Three-photon Rabi model with a Kerr term: bounds on ⟨σz⟩

A doublet (σz = ±1, σ₊ = σ₋† = |↑⟩⟨↓|) couples to an untruncated oscillator a. In units of a's quantum,
H = a†a + 0.25σz + 0.5a†²a² + 0.3(a³ + a†³)(σ₊ + σ₋).
Enclose ⟨σz⟩ in the lowest of the states that H connects to |0,↓⟩ (no quanta).

Bounds are rounded outwards (lower ones down, upper ones up), and pivots are rounded down. Widths come from the printed numbers.

a³σ₊ annihilates |0,↓⟩, and a†³σ₊ and a†³σ₋ alternately generate |0,↓⟩, |3,↑⟩, |6,↓⟩, |9,↑⟩, |12,↓⟩, …. In this chain d(n) = ⟨n|H|n⟩ and β(n) = ⟨n−1|H|n⟩², counting sites from 0.
|6j,↓⟩: d(2j) = 6j − 0.25 + 0.5(6j)(6j−1) = 18j² + 3j − 0.25, β(2j) = 0.09(6j)(6j−1)(6j−2).
|6j+3,↑⟩: d(2j+1) = (6j+3) + 0.25 + 0.5(6j+3)(6j+2) = 18j² + 21j + 6.25, β(2j+1) = 0.09(6j+3)(6j+2)(6j+1).
Thus d = −0.25, 6.25, 20.75, 45.25, 77.75, 120.25, 170.75, 231.25, … and β = 0, 0.54, 10.8, 45.36, 118.8, 245.7, 440.64, 718.2, ….

The lowest state is a trial state for H + εσz, whose lowest level therefore obeys E(ε) ≤ E(0) + ε⟨σz⟩. So E(0) is needed from above, and E(±ε) from below. The state ψ = (500, −61, 10, −1) has Σψ² = 253822 and Σdψ² = −62500 + 23256.25 + 2075 + 45.25 = −37123.5, and the links subtract 2(30500√0.54 + 610√10.8 + 10√45.36) ≥ 48969, so ⟨H⟩ ≤ (−37123.5 − 48969)/253822 ≤ −0.3391. Its own value of σz, (−250000 + 3721 − 100 + 1)/253822 ≈ −0.971, is no bound.

For ε = 0.05, d(2j) = 18j² + 3j − 0.3 and d(2j+1) = 18j² + 21j + 6.3. For any weight q > 0, a link can lower the energy by at most qψ(n)² + (β/q)ψ(n−1)², by a completed square. So H ≥ diag R, with R(n) = d(n) − q(n) − β(n+1)/q(n+1) and q(0) = 0. The weights q(2j) = 0.5(6j)(6j−1) and q(2j+1) = 0.5(6j+3)(6j+2) give
R(2j) = 18j² + 3j − 0.3 − 0.5(6j)(6j−1) − 0.18(6j+1) = 4.92j − 0.48,
R(2j+1) = 18j² + 21j + 6.3 − 0.5(6j+3)(6j+2) − 0.18(6j+4) = 4.92j + 2.58.
Beyond site 3, R(n) ≥ R(4) = 9.36 ≥ x = −0.388, so there the pivots of H − x, eliminated inwards by p(n) = d(n) − x − β(n+1)/p(n+1), are at least q(n). From q(4) = 66, rounding down:
p(3): 45.688 − 118.8/66 → 43.888
p(2): 21.088 − 45.36/43.888 → 20.0544
p(1): 6.688 − 10.8/20.0544 → 6.1494
p(0): 0.088 − 0.54/6.1494 → 0.0001
All are positive, so E(0.05) ≥ −0.388.

For ε = −0.05, d(2j) = 18j² + 3j − 0.2 and d(2j+1) = 18j² + 21j + 6.2. The same q gives R(2j) = 4.92j − 0.38 and R(2j+1) = 4.92j + 2.48. Beyond site 3, R(n) ≥ R(4) = 9.46 ≥ x = −0.2909, and from q(4) = 66:
p(3): 45.4909 − 118.8/66 → 43.6909
p(2): 21.0909 − 45.36/43.6909 → 20.0526
p(1): 6.4909 − 10.8/20.0526 → 5.9523
p(0): 0.0909 − 0.54/5.9523 → 0.0001
So E(−0.05) ≥ −0.2909.

Hence ⟨σz⟩ ≥ (−0.388 + 0.3391)/0.05 = −0.978 and ⟨σz⟩ ≤ (−0.3391 + 0.2909)/0.05 = −0.964. With more digits in the energies:
last site kept | ε | lower | upper | width/range of σz
1 | ±0.1 | −1.07 | −0.86 | 0.11
1 | ±0.01 | −1.97 | 0.03 | 1.0
1 | ±0.001 | −10.9 | 9.0 | 10
3 | ±0.1 | −0.9720 | −0.9697 | 0.0012
3 | ±0.01 | −0.9727 | −0.9692 | 0.0018
3 | ±0.001 | −0.987 | −0.954 | 0.017
6 | ±0.1 | −0.9719 | −0.9699 | 0.0010
6 | ±0.01 | −0.97102 | −0.97083 | 9.5e-5
6 | ±0.001 | −0.970934 | −0.970914 | 1.0e-5

The curvature −E″(0) ≈ 0.019 adds about 0.019|ε| to the width at small ε, while errors in the energies are divided by |ε|. From the row with last site 6 and ε = ±0.001, −0.970934 ≤ ⟨σz⟩ ≤ −0.970914.